Zero-point energy of FSCl with the exact kinetic energy

In FSCl, let ρ₁ and ρ₂ be the vectors from the central S to F and Cl, in units of 1.619 and 2.022 Å, and θ the angle between them. Put uᵢ = 1/|ρᵢ|, zᵢ = 1 − uᵢ and d = cos θ + 0.198. With the commonest isotopes and the centre of mass removed, in cm⁻¹,

H = −0.3385∇₁² − 0.1179∇₂² − (0.4485∇₁ + 0.3591∇₂)² + V₁ + V₂ + (0.3385u₁² + 0.1179u₂²)(61600d² + 11800d³) + W,
V₁ = 281000z₁² − 315000z₁³ + 8000000z₁⁶,
V₂ = 276000z₂² − 377000z₂³ + 20000000z₂⁶,
W = 61000z₁z₂ − 8000z₁u₁d − 7500z₂u₂d.

The potential was fitted to B3LYP/def2-TZVPP gradients near equilibrium, except for the sixth powers, which were added to keep each Vᵢ above most of its quadratic term. The rounded numbers define H. Bound the lowest of its levels E₀ ≤ E₁ ≤ … with zero angular momentum. All claims are about this model, not about experiment.

Bounds, including any figure marked "at least", are rounded outwards (lower ones down, upper ones up), and the coefficients of inequalities in the safe direction. Gaps and percentages come from the printed bounds.

Three steps lead to a solvable operator below H. The term with the sum of gradients is the central S atom's kinetic energy, which is nonnegative and is dropped. By Sturm's theorem V₁ ≥ 230000z₁² and V₂ ≥ 228000z₂². And completing squares, 61000z₁z₂ ≥ −23500z₁² − 39600z₂², −8000z₁u₁d ≥ −5320z₁² − 8900·0.3385u₁²d² and −7500z₂u₂d ≥ −13500z₂² − 8900·0.1179u₂²d².

At zero angular momentum ψ depends only on the lengths ρᵢ and on c = cos θ, and on ρ₁ρ₂ψ each −∇ᵢ² acts as −∂²/∂ρᵢ² + uᵢ²L², with L² = −∂_c(1 − c²)∂_c. What is left therefore separates, since both bonds see the same angular operator L² + 52700d² + 11800d³. Its lowest levels λ are at least 224.19, 672.79 and 1119.93, as found in Legendre polynomials with the potential among high degrees replaced by its minimum.

Each bond is then a Kratzer problem k(−∂²/∂ρ² + λu²) + Dz², with levels D(1 − g/n²) for g = D/k and n = v + ½ + √(g + λ + ¼), v = 0, 1, …. For S–F, k = 0.3385 and D = 230000 − 23500 − 5320 = 201180, so g ≈ 594328 and the lowest has n − √g ≈ 0.645551 and an energy of at least 336.5. For S–Cl, k = 0.1179 and D = 228000 − 39600 − 13500 = 174900, so g ≈ 1483460 and the lowest has n − √g ≈ 0.592133 and an energy of at least 169.93. Adding the two bonds' energies at the same λ, for quanta (v₁, v₂, angular), gives E₀ ≥ 506.43 from (0, 0, 0), E₁ ≥ 710.54 from (0, 0, 1), E₂ ≥ 792.86 from (0, 1, 0) and E₃ ≥ 913.74 from (0, 0, 2) (300 ms).

That bound on E₀ is 277 under the best upper bound below, or 35% of E₀. In the best trial state below (uncertified), the central atom's kinetic energy accounts for 156 of it, the lowered stretching curves for 57 and the cross terms for 50; the other 14 is gained by relaxing the state.

Temple's inequality needs a bound on E₁ above E₀ ≈ 783.6, and 710.54 is below it. Call the separable operator H₀. The levels of H₀ + t(H − H₀) rise with t, so a lower bound at one t holds at all larger t, and for H. If at some t a level's Ritz value is under the known bound on the next, Lehmann's method bounds that level and all lower ones from below. Starting from the separable state (0, 0, 2), with 520 functions (29 s):

t | known | Ritz value of the level beneath, at this t | new bounds
0.2 | E₃ ≥ 913.74 | 900.0 | E₂ ≥ 899.9
0.5 | E₂ ≥ 899.9 | 890.4 | E₁ ≥ 890.3

Now take ρ₁^723.1 exp(−722ρ₁) ρ₂^1058.2 exp(−1057ρ₂) (1 − cos θ)^107(1 + cos θ)^71 times a polynomial in ρ₁, ρ₂ and cos θ. All integrals are rational multiples of its norm (4.1 s). The Ritz energy ε is an upper bound, and with E₁ ≥ 890.3 and the variance σ², Temple's lower bound is ε − σ²/(890.3 − ε), provided that the denominator is positive.

degree | functions | ε | σ² | Temple's bound | gap/E₀
0 | 1 | 800.0 | 14820 | 635.8 | 21%
2 | 10 | 785 | 1365 | 771 | 1.8%
4 | 35 | 783.69 | 96.57 | 782.77 | 0.12%
6 | 84 | 783.640 | 5.579 | 783.587 | 0.0068%
8 | 165 | 783.6377 | 0.2785 | 783.6350 | 0.00034%
10 | 286 | 783.63758 | 0.01289 | 783.63744 | 1.8×10⁻⁵%

So 783.63744 ≤ E₀ ≤ 783.63758 for FSCl. The harmonic frequencies of this H are 776.60, 528.10 and 267.56, and half their sum, 786.13, is too high by at least 2.4. The best state has ⟨z₁⟩ = 0.00272, ⟨z₂⟩ = 0.00174 and ⟨d⟩ = −0.00014, uncertified.

Gaps and ratios use the printed bounds unless stated. Intermediate decimals and uncertified values are each rounded from full precision. The final lower bound is the row of degree 10.